How many bosons? The ground state of the Bose–Hubbard model on a triangle

The bonds ⟨ij⟩ are 1–2, 1–3, 2–3. Any number N of bosons have H = −Σ t(bᵢ†bⱼ + bⱼ†bᵢ) + Σ U nᵢ(nᵢ − 1)/2 − μN. Enclose the lowest eigenvalue E₀ for
  (a) t = 1; U = 8; μ = 1
  (b) t = 1; U = 8; μ = 4

Bounds are rounded outwards (lower ones down, upper ones up). Percentages come from the rounded numbers as printed.

(a) For positive ψ and no positive off-diagonal element, the least ratio Hψ/ψ is a lower bound (Barta). For one boson, the hopping maps (1, 1, 1) to (−2, −2, −2), so it gives each boson at least −2. The energy is thus at least −3N plus 8 times the number of pairs that share a site when the bosons are spread evenly. For N = 0, 1, 2, … that is 0, −3, −6, −9, −4, 1, 6, and this convex bound rises from there. Within each sector below, H is written without −μN, and E(N) is its lowest level.

Take N = 3. Use the symmetric wavefunction ψ of the N positions, labelled by the sites' occupations. A hop from a site with n bosons then carries a factor n. No off-diagonal element is positive, so by Perron–Frobenius some ground state is nonnegative and has every symmetry. Up to the site permutations (1 2 3) and (1 2), the amplitudes (with their weights) are ψ₁ on 300 (3), ψ₂ on 210 (18), ψ₃ on 111 (6). The weight w counts the configurations that share an amplitude, times N!/Π nᵢ!. H is symmetric for the squared norm Σ wψ², and ⟨H⟩ = Σ wψ(Hψ)/Σ wψ². On the amplitudes, H acts as
  (Hψ)₁ = 24ψ₁ − 6ψ₂
  (Hψ)₂ = −ψ₁ + 5ψ₂ − 2ψ₃
  (Hψ)₃ = −6ψ₂
ψ = (3, 11, 36) gives Hψ = (6, −20, −66), with ratios of about 2, −1.82, −1.83. The least gives E(3) ≥ −11/6 ≥ −1.8334, and ⟨H⟩ = (54 − 3960 − 14256)/(27 + 2178 + 7776) = −2018/1109 ≤ −1.8196. With μ that is [−4.8334, −4.8196].

Take N = 2. The amplitudes (with their weights) are ψ₁ on 200 (3), ψ₂ on 110 (6). Now
  (Hψ)₁ = 8ψ₁ − 4ψ₂
  (Hψ)₂ = −2ψ₁ − 2ψ₂
ψ = (3, 8) gives Hψ = (−8, −22), with ratios of about −2.67, −2.75. The least gives E(2) ≥ −11/4 = −2.75, and ⟨H⟩ = (−72 − 1056)/(27 + 384) = −376/137 ≤ −2.7445. With μ that is [−4.75, −4.7445].

Every untreated N is above −4.8196 by the first list. Comparing the intervals, the ground state has N = 3.

Hence −4.8334 ≤ E₀ ≤ −4.8196, a gap of 0.29% of the trial energy's depth below the vacuum (at 0). Numerically (uncertified) E₀ ≈ −4.8212, so the lower bound has 88% of the slack.

(b) For one boson, the hopping maps (1, 1, 1) to (−2, −2, −2), so it gives each boson at least −2. The energy is thus at least −6N plus 8 times the number of pairs that share a site when the bosons are spread evenly. For N = 0, 1, 2, … that is 0, −6, −12, −18, −16, −14, −12, and this convex bound rises from there.

Take N = 3. Up to the site permutations (1 2 3) and (1 2), the amplitudes (with their weights) are ψ₁ on 300 (3), ψ₂ on 210 (18), ψ₃ on 111 (6). Now
  (Hψ)₁ = 24ψ₁ − 6ψ₂
  (Hψ)₂ = −ψ₁ + 5ψ₂ − 2ψ₃
  (Hψ)₃ = −6ψ₂
ψ = (3, 11, 36) gives Hψ = (6, −20, −66), with ratios of about 2, −1.82, −1.83. The least gives E(3) ≥ −11/6 ≥ −1.8334, and ⟨H⟩ = (54 − 3960 − 14256)/(27 + 2178 + 7776) = −2018/1109 ≤ −1.8196. With μ that is [−13.8334, −13.8196].

Take N = 4. The amplitudes (with their weights) are ψ₁ on 400 (3), ψ₂ on 310 (24), ψ₃ on 220 (18), ψ₄ on 211 (36). Now
  (Hψ)₁ = 48ψ₁ − 8ψ₂
  (Hψ)₂ = −ψ₁ + 23ψ₂ − 3ψ₃ − 3ψ₄
  (Hψ)₃ = −4ψ₂ + 16ψ₃ − 4ψ₄
  (Hψ)₄ = −2ψ₂ − 2ψ₃ + 4ψ₄
ψ = (1, 4, 7, 19) gives Hψ = (16, 13, 20, 54), with ratios of about 16, 3.25, 2.86, 2.84. The least gives E(4) ≥ 54/19 ≥ 2.8421, and ⟨H⟩ = (48 + 1248 + 2520 + 36936)/(3 + 384 + 882 + 12996) = 4528/1585 ≤ 2.8568. With μ that is [−13.1579, −13.1432].

Take N = 5. The amplitudes (with their weights) are ψ₁ on 500 (3), ψ₂ on 410 (30), ψ₃ on 320 (60), ψ₄ on 311 (60), ψ₅ on 221 (90). Now
  (Hψ)₁ = 80ψ₁ − 10ψ₂
  (Hψ)₂ = −ψ₁ + 47ψ₂ − 4ψ₃ − 4ψ₄
  (Hψ)₃ = −2ψ₂ + 29ψ₃ − 2ψ₄ − 3ψ₅
  (Hψ)₄ = −2ψ₂ − 2ψ₃ + 24ψ₄ − 6ψ₅
  (Hψ)₅ = −2ψ₃ − 4ψ₄ + 12ψ₅
ψ = (1, 3, 7, 15, 32) gives Hψ = (50, 52, 71, 148, 310), with ratios of about 50, 17.33, 10.14, 9.87, 9.69. The least gives E(5) ≥ 155/16 = 9.6875, and ⟨H⟩ = (150 + 4680 + 29820 + 133200 + 892800)/(3 + 270 + 2940 + 13500 + 92160) ≤ 9.7421. With μ that is [−10.3125, −10.2579].

Every untreated N is above −13.8196 by the first list. Comparing the intervals, the ground state has N = 3.

Hence −13.8334 ≤ E₀ ≤ −13.8196, a gap of 0.10% of the trial energy's depth below the vacuum (at 0). Numerically E₀ ≈ −13.8212, so the lower bound has 88% of the slack.